Confining the equilibrium size of ¹A₁g in two electrons on six charges 1/4 (regular octahedron)

Two electrons move in the continuum around fixed point charges: X(1) and X(2) are the poles of a regular octahedron with every edge R, and X(3), X(4), X(5) and X(6) go round its equator. In atomic units Ĥ = h₁ + h₂ + 1/r₁₂ + C/R, with h = −∇²/2 − (1/4)/r_X(1) − (1/4)/r_X(2) − (1/4)/r_X(3) − (1/4)/r_X(4) − (1/4)/r_X(5) − (1/4)/r_X(6). Here C/R is the centres' exact repulsion, so C is 12·(1/16)/1 + 3·(1/16)/1.414 ≈ 0.883. The point group is Oh, with X(1) at (0, 0.71, 0)R and the others placed by symmetry. E(R) is the lowest level in ¹A₁g (totally symmetric). Where is its minimum, with the shape held fixed?

Bounds are rounded outwards (lower ones down, upper ones up), C is rounded down in the bound for small R, and each chord's constant term comes from its rounded slope. Gaps and the percentage come from the printed numbers, and the gaps are rounded up.

At each size, h is replaced by certified lower bounds on its levels, and 1/r₁₂ by the smaller (Q r₁₂ Q)⁻¹ on a set Q of orbital pairs. That is Bazley's lower bound on E, and it also gives a ρ below the next level. A normalized ψ of K correlated Gaussians gives the upper bound λ, with residual r = (Ĥ − λ)ψ. For a shift c that makes Ĥ + c positive, (Ĥ − E)(Ĥ − ρ)/(Ĥ + c) ≥ 0. This weighted form of Temple's inequality puts E within the gap μ(ρ + c)/(ρ − λ) of λ, for a certified μ ≥ ⟨r|(Ĥ + c)⁻¹|r⟩, rounded up far enough to cover the rounding of λ. An uncertified scan with a small basis locates the well and guides the choice of sizes. At R = 2.23, where ρ = −0.181 and c = 1.045:

K | λ | weighted gap
8 | −0.29722 | 0.000420·0.864/0.11622 ≤ 0.00313
16 | −0.297373 | 3.89×10⁻⁵·0.864/0.116373 ≤ 0.000289
32 | −0.2973852 | 2.72×10⁻⁶·0.864/0.1163852 ≤ 0.0000202
64 | −0.29738610 | 2.05×10⁻⁷·0.864/0.11638610 ≤ 0.00000153

The well's lowest upper bound is U = −0.29738610, at R = 2.23. Other sizes, each with its own c, can do with fewer Gaussians where they lie well above that:

R | Bazley | ρ | K | λ | weighted gap | best lower bound L | seconds
0.7 | 0.1002 | 0.325 | 8 | 0.11466 | 0.000860·2.285/0.21034 ≤ 0.00935 | 0.10531 | 20
1.5 | −0.2752 | −0.151 | 16 | −0.265980 | 3.99×10⁻⁵·1.271/0.114980 ≤ 0.000442 | −0.266422 | 52
2.05 | −0.3032 | −0.172 | 32 | −0.2962448 | 2.30×10⁻⁶·1.088/0.1242448 ≤ 0.0000202 | −0.2962650 | 57
2.19 | −0.3037 | −0.179 | 64 | −0.29734218 | 2.08×10⁻⁷·0.878/0.11834218 ≤ 0.00000155 | −0.29734373 | 140
2.217 | −0.3035 | −0.213 | 64 | −0.29738342 | 1.89×10⁻⁷·0.849/0.08438342 ≤ 0.00000191 | −0.29738533 | 180
2.23 | −0.3033 | −0.181 | 64 | −0.29738610 | 2.05×10⁻⁷·0.864/0.11638610 ≤ 0.00000153 | −0.29738763 | 180
2.237 | −0.3034 | −0.181 | 64 | −0.29738308 | 1.97×10⁻⁷·0.865/0.11638308 ≤ 0.00000147 | −0.29738455 | 150
2.27 | −0.3032 | −0.183 | 64 | −0.29732830 | 1.68×10⁻⁷·0.869/0.11432830 ≤ 0.00000128 | −0.29732958 | 160
2.45 | −0.3126 | −0.192 | 32 | −0.2960188 | 2.66×10⁻⁶·0.808/0.1040188 ≤ 0.0000207 | −0.2960395 | 74
3.5 | −0.2753 | −0.201 | 8 | −0.27275 | 0.000310·0.607/0.07175 ≤ 0.00263 | −0.2753 | 18
7.5 | −0.1883 | −0.157 | 8 | −0.18789 | 0.000204·0.296/0.03089 ≤ 0.00196 | −0.1883 | 37
16 | −0.1176 | −0.116 | 8 | −0.11713 | 0.000226·0.253/0.00113 ≤ 0.05060 | −0.1176 | 16

Scaling lengths by R turns R²Ĥ into a kinetic energy plus R times a fixed potential, so R²E is concave and lies above its chords. Between sizes a and b, R²(E − U) is therefore at least its own chord less |U|(R − a)(b − R). Give each size with L > U the reach w = R√((L − U)/|U|), rounded down. By Cauchy–Schwarz, E stays above U between two sizes whose reaches add up to more than the step between them:

R | L − U | w | w + next w, against the step
0.7 | 0.40269610 | 0.814 | 1.298 > 0.8
1.5 | 0.03096410 | 0.484 | 0.609 > 0.55
2.05 | 0.00112110 | 0.125 | 0.1511 > 0.14
2.19 | 0.00004237 | 0.0261 | 0.02966 > 0.027
2.217 | 0.00000077 | 0.00356 | —
2.23 | −0.00000153 | no reach | —
2.237 | 0.00000155 | 0.0051 | 0.0363 > 0.033
2.27 | 0.00005652 | 0.0312 | 0.1952 > 0.18
2.45 | 0.00134660 | 0.164 | 1.117 > 1.05
3.5 | 0.02208610 | 0.953 | 5.493 > 4
7.5 | 0.10908610 | 4.54 | 16.94 > 8.5
16 | 0.17978610 | 12.4 | —

For small R, uniting the centres and dropping the electrons' repulsion (1s², charge 3/2) gives E ≥ −2.25 + 0.8825/R, which is at least −0.05 up to R = 0.4. Its reach there is 0.364, and 1.178 > 0.3 joins it to R = 0.7. For large R, the lowest level of h is above −0.1192 at R = 16 and never falls on stretching (Lieb and Simon), so from there on E ≥ −0.2384 > U. Over all R, then, E is lowest between R = 2.217 and 2.237 (±0.45%). The chords there, rounded down to R²E ≥ 1.47219688 − 1.32335239R and 1.47861107 − 1.32622871R, keep E above −0.2973892 and −0.2973877, so that minimum is in [−0.2973892, −0.29738610]. Bazley's bounds alone first exceed U at R = 1.5 and 3.5, going outwards.